The magnetization curve of the spin-(1, ½, ½, ½) Heisenberg checkerboard ladder

Each cell n ∈ ℤ has spins aₙ, bₙ, cₙ and dₙ of lengths 1, ½, ½ and ½ (ħ = 1), and

H = H₀ − h Sᶻ_total, with H₀ = Σₙ [aₙ·cₙ + bₙ·dₙ + cₙ·aₙ₊₁ + dₙ·bₙ₊₁ + aₙ·bₙ + cₙ·dₙ + 0.5 (aₙ·dₙ + bₙ·cₙ)].

Bound M, the ground state's Sᶻ per cell, for h ≥ 0.

Bounds on energies, M and h are rounded outwards (lower ones down, upper ones up). Widths come from the printed bounds.

Let e(h) be the ground-state energy per cell. At h = 1.2, the translates of

K = a₂·c₂ + b₂·d₂ + c₂·a₃ + d₁·b₂ + a₂·b₂ + c₂·d₂ + 0.5 a₂·d₂ + 0.5 b₂·c₂ − aᶻ₂ − 0.2 aᶻ₃ − 1.2 bᶻ₂ − 1.2 cᶻ₂ − 0.5 dᶻ₁ − 0.7 dᶻ₂

add up to H. The lowest sectors of K begin at −2.733 for total Sᶻ = −1 (30 states), −3.198 for 0 (36), −3.514 for 1 (30) and −3.7364 for 2 (17). So e(1.2) ≥ −3.737.

Below, L ≤ e comes in the same way from clusters of up to ten spins, with optimized weights. These are separate certificates, which are not printed, and L(1.2) = −3.422 improves on the bound from K. A matrix-product state with ⟨H₀⟩ ≤ ε and magnetization m (both rounded safely) gives e ≤ U = ε − hm, rounded up. Reversing all spins shows that M ≥ 0 for h > 0. A ground state at h is a trial state at h′, so (h′ − h)M ≤ U(h) − L(h′), and the best h′ on each side gives the last column. A cluster certificate proves M = 2.5 for h > 3.865.

h | ε | m | U | L | proved M
0 | −2.786 | 0.5 | −2.786 | −2.824 | within ±0.53
0.3 | −2.786 | 0.5 | −2.936 | −2.957 | 0.37 to 0.54
0.6 | −2.786 | 0.5 | −3.086 | −3.107 | 0.43 to 0.56
0.9 | −2.786 | 0.5 | −3.236 | −3.262 | 0.46 to 0.62
1.2 | −2.786 | 0.5 | −3.386 | −3.422 | 0.47 to 0.73
1.5 | −2.5307 | 0.6793 | −3.5496 | −3.604 | 0.49 to 0.97
1.8 | −2.1932 | 0.8845 | −3.7853 | −3.844 | 0.60 to 1.15
2.1 | −1.8033 | 1.0842 | −4.0801 | −4.13 | 0.79 to 1.37
2.4 | −1.2908 | 1.3115 | −4.4384 | −4.489 | 1.02 to 1.54
2.7 | −0.8217 | 1.5 | −4.8717 | −4.9 | 1.27 to 1.67
3 | −0.3658 | 1.6558 | −5.3332 | −5.371 | 1.44 to 1.86
3.3 | 0.2856 | 1.8629 | −5.8619 | −5.891 | 1.63 to 2.06
3.6 | 1.0061 | 2.0714 | −6.4509 | −6.477 | 1.86 to 2.25
3.9 | 2.625 | 2.5 | −7.125 | −7.125 | 2.5

The trial energy −2.786 − 0.5h exceeds L(0) by at most 0.038 and L(1.5) by at most 0.068, so 0.5 − 0.038/h ≤ M ≤ 0.5 + 0.068/(1.5 − h) in between. For 0.3 ≤ h ≤ 0.9, this keeps M within 0.37 to 0.62, where 1/2 is 1/5 of saturation. The trial state at h = 0 has, averaged over n, ⟨aᶻₙ⟩ = 0.702, ⟨bᶻₙ⟩ = −0.260, ⟨cᶻₙ⟩ = −0.278, ⟨dᶻₙ⟩ = 0.335, ⟨aₙ·cₙ⟩ = −0.596, ⟨bₙ·dₙ⟩ = −0.287, ⟨cₙ·aₙ₊₁⟩ = −0.709, ⟨dₙ·bₙ₊₁⟩ = −0.400, ⟨aₙ·bₙ⟩ = −0.743, ⟨cₙ·dₙ⟩ = −0.347, ⟨aₙ·dₙ⟩ = 0.403 and ⟨bₙ·cₙ⟩ = 0.190.

At h = 0.6, the rows 0 and 1.2 give (−2.824 + 3.086)/0.6 ≤ M ≤ (−3.086 + 3.422)/0.6. That interval depends on the cluster (a run of sites in the order a₁, b₁, c₁, d₁, a₂, …) as follows. The row d₁…a₃ beats the −3.737 of K on the same cluster, because K has simple weights in place of the optimal ones.

best of up to three clusters of each length, by the sum of both L | L(0) | L(1.2) | M(0.6) | width, as a part of saturation | time
d₁…a₃ | −2.863 | −3.736 | 0.37 to 1.09 | 29% | 0.1 s
c₁…a₃ | −2.86 | −3.563 | 0.37 to 0.80 | 17% | 0.3 s
a₁…d₂ | −2.857 | −3.458 | 0.38 to 0.62 | 9.6% | 0.9 s
c₁…c₃ | −2.855 | −3.432 | 0.38 to 0.58 | 8.0% | 1 s
first table (up to 10 spins) | −2.824 | −3.422 | 0.43 to 0.56 | 5.2% | 2 s

The rounded table can't prove an exactly flat plateau, but it limits how wide one can be. A state of magnetization M has ⟨H₀⟩ ≥ L + hM for every row of the first table. To be a ground state it must lie at or below every trial energy, which is possible only between the fields listed here for chosen values of M.

M | ⟨H₀⟩ ≥ | lowest h | highest h
1/2 | −2.807 | 0 | (−2.5307 + 2.807)/(0.6793 − 0.5) ≤ 1.55
3/2 | −0.85 | (−0.85 + 1.2908)/(1.5 − 1.3115) ≥ 2.33 | (−0.3658 + 0.85)/(1.6558 − 1.5) ≤ 3.11